The ³I terms of f⁸ with a reversed quadrupole force: a test of Hund's first rule by pair counting

Eight electrons occupy the 14 states of one l = 3 shell, without spin–orbit coupling. They interact with the Slater–Condon parameters F₂ = −20, F₄ = 9 and F₆ = 1 (F₂ = F²/225, F₄ = F⁴/1089, F₆ = F⁶/7361.64, and F⁰ is dropped). Bound E, the lowest of the six ³I terms, and compare it with the term that Hund's rules pick.

Bounds are rounded outwards (lower ones down, upper ones up). Gaps and percentages come from the printed numbers.

H = Σ V_λ n_λ, where n_λ counts the pairs of orbital angular momentum λ, and the V_λ for λ = 0, 1, … are
¹S: 60 F₂ + 198 F₄ + 1716 F₆ = 2298
³P: 45 F₂ + 33 F₄ − 1287 F₆ = −1890
¹D: 19 F₂ − 99 F₄ + 715 F₆ = −556
³F: −10 F₂ − 33 F₄ − 286 F₆ = −383
¹G: −30 F₂ + 97 F₄ + 78 F₆ = 1551
³H: −25 F₂ − 51 F₄ − 13 F₆ = 28
¹I: 25 F₂ + 9 F₄ + F₆ = −418
Hund's term ⁷F occurs once and contains the determinant with m = 3, …, −3 up and m = 3 down. That has n₀ = 1/7, n₁ = 24/7, n₂ = 5/7, n₃ = 8, n₄ = 9/7, n₅ = 88/7 and n₆ = 13/7, so E(⁷F) = −8043.

Minimizing ⟨H⟩ over mean n_λ ≥ 0, under conditions that every state obeys, bounds E from below. Of the 28 pairs, spin 1 makes Y = n₁ + n₃ + n₅ = S(S + 1)/2 + 3·8·6/8 = 19 triplets. L = 6 fixes X = 2 n₁ + 6 n₂ + 12 n₃ + 20 n₄ + 30 n₅ + 42 n₆ at 42 + 8·6·12 = 618. So E ≥ −25835, at n₁ = 165/14, n₅ = 101/14 and n₆ = 9. The squares of the charge and spin multipoles of rank k ≤ 6 can't be negative: G_k = 8 + 2 Σ R_k n_λ ≥ 0 and G′_k = 24 + 2 (Σ_(λ odd) − 3 Σ_(λ even)) R_k n_λ ≥ 0, with the 6j symbol R_k = 7(−1)^λ{3 3 λ; 3 3 k}. The six holes form pairs too. In a channel of w = 2λ + 1 (singlet) or 3(2λ + 1) (triplet) states, reordering the operators counts h_λ = n_λ + w(1 − 2·8/14) ≥ 0 of them, so n₀ ≥ 1/7, n₁ ≥ 9/7, n₂ ≥ 5/7, n₃ ≥ 3, n₄ ≥ 9/7, n₅ ≥ 33/7 and n₆ ≥ 13/7. With v particles unpaired (the seniority), the quasi-spin Casimir gives n₀ = (8 − v)(8 − v)/28. The levels divide into 2 with v = 4 and 4 with v = 6, so n₀ ≤ 4/7.

Each step imposes the violated condition that raises the bound most. Only the closest runners-up are named, and bounds come from the unrounded minima.
1. G₆ = 8 + (1716 n₀ − 1287 n₁ + 715 n₂ − 286 n₃ + 78 n₄ − 13 n₅ + n₆)/858 is −9.78 there. Imposing G₆ ≥ 0 gives E ≥ −17532, at n₁ ≈ 7.20, n₂ ≈ 3.57, n₅ ≈ 11.80 and n₆ ≈ 5.43. In its place, G′₁ (which was −35) would give −19142, n₄ ≥ 9/7 would give −21366 and G₃ (which was −8.0) would give −22547.
2. Imposing n₄ ≥ 9/7 gives E ≥ −14435, at n₁ ≈ 6.95, n₂ ≈ 2.98, n₄ = 9/7, n₅ ≈ 12.05 and n₆ ≈ 4.74. In its place, G₃ (which was −8.0) would give −16406, n₃ ≥ 3 would give −16687 and G′₃ (which was −4.0) would give −16969.
3. G₃ = 8 − (6 n₀ + 3 n₁ − n₂ − 3 n₃ − n₄ + 3 n₅ − n₆)/3 is −8.00 there. Imposing G₃ ≥ 0 gives E ≥ −13309, at n₁ ≈ 5.570, n₂ ≈ 2.049, n₃ = 4, n₄ = 9/7, n₅ ≈ 9.430 and n₆ ≈ 5.665. In its place, n₃ ≥ 3 would give −13590.
4. Imposing n₀ ≥ 1/7 gives E ≥ −12975, at n₀ = 1/7, n₁ ≈ 5.58, n₂ ≈ 1.79, n₃ = 25/6, n₄ = 9/7, n₅ ≈ 9.25 and n₆ ≈ 5.78. In its place, G′₁ (which was −0.48) would give −13214.
5. G′₁ = 24 + (36 n₀ − 11 n₁ + 27 n₂ − 6 n₃ + 6 n₄ + 3 n₅ − 27 n₆)/6 is −1.6 there. Imposing G′₁ ≥ 0 gives E ≥ −12666, at n₀ = 1/7, n₁ = 303/56, n₂ ≈ 1.92, n₃ = 25/6, n₄ = 9/7, n₅ ≈ 9.42 and n₆ ≈ 5.65.
Now all 19 hold. The linear program's multipliers give a certificate, in which no term after the first is negative in this sector. Using Σ n_λ = 28,
H = −12666 + (6160/3) h₄ + 411 G₃ + 3836 h₀ + 194 G′₁ + 652 (Y − 19) + (157/3) (X − 618) ≥ −12666.

The best ³I vector in 24 determinants, with n_λ ≈ 0.21, 3.49, 1.95, 5.84, 2.19, 9.67, 4.65, gives E ≤ −7715. Its excess of 4951 over −12666 comes from the certificate's terms (multiplier times value in the unrounded state), led by (6160/3)·0.902 for h₄ (37%), 194·7.90 for G′₁ (31%), 411·3.20 for G₃ (27%) and 3836·0.0653 for h₀ (5%). The linear program (2 ms) leaves a gap of 1509% of 328, that vector's distance to ⁷F. For O cubic in the fermion operators, O†O + OO† ≥ 0 has no three-body part. These T1 and T2 conditions (80 ms) raise the bound to −9965 (gap 686%).
So −1922 ≤ E − E(⁷F) ≤ 328, with the lower bound from the run with T1 and T2, whose own certificate isn't printed. That leaves their order unproved.

Lower and upper bounds on the lowest term of each of these types, measured from ⁷F:
term | how many | linear program | + T1, T2 | at most
³D | 5 | −5777 | −4008 | −278
³F | 9 | −5636 | −3719 | −1997
³G | 7 | −5449 | −3278 | −525
³H | 9 | −5214 | −2662 | −965
³I | 6 | −4623 | −1922 | 328
³K | 6 | −3891 | −1058 | 571
³L | 3 | −3053 | −67 | 1670
³M | 3 | −2111 | 1067 | 2404
³N | 1 | −1065 | 2333 | 4368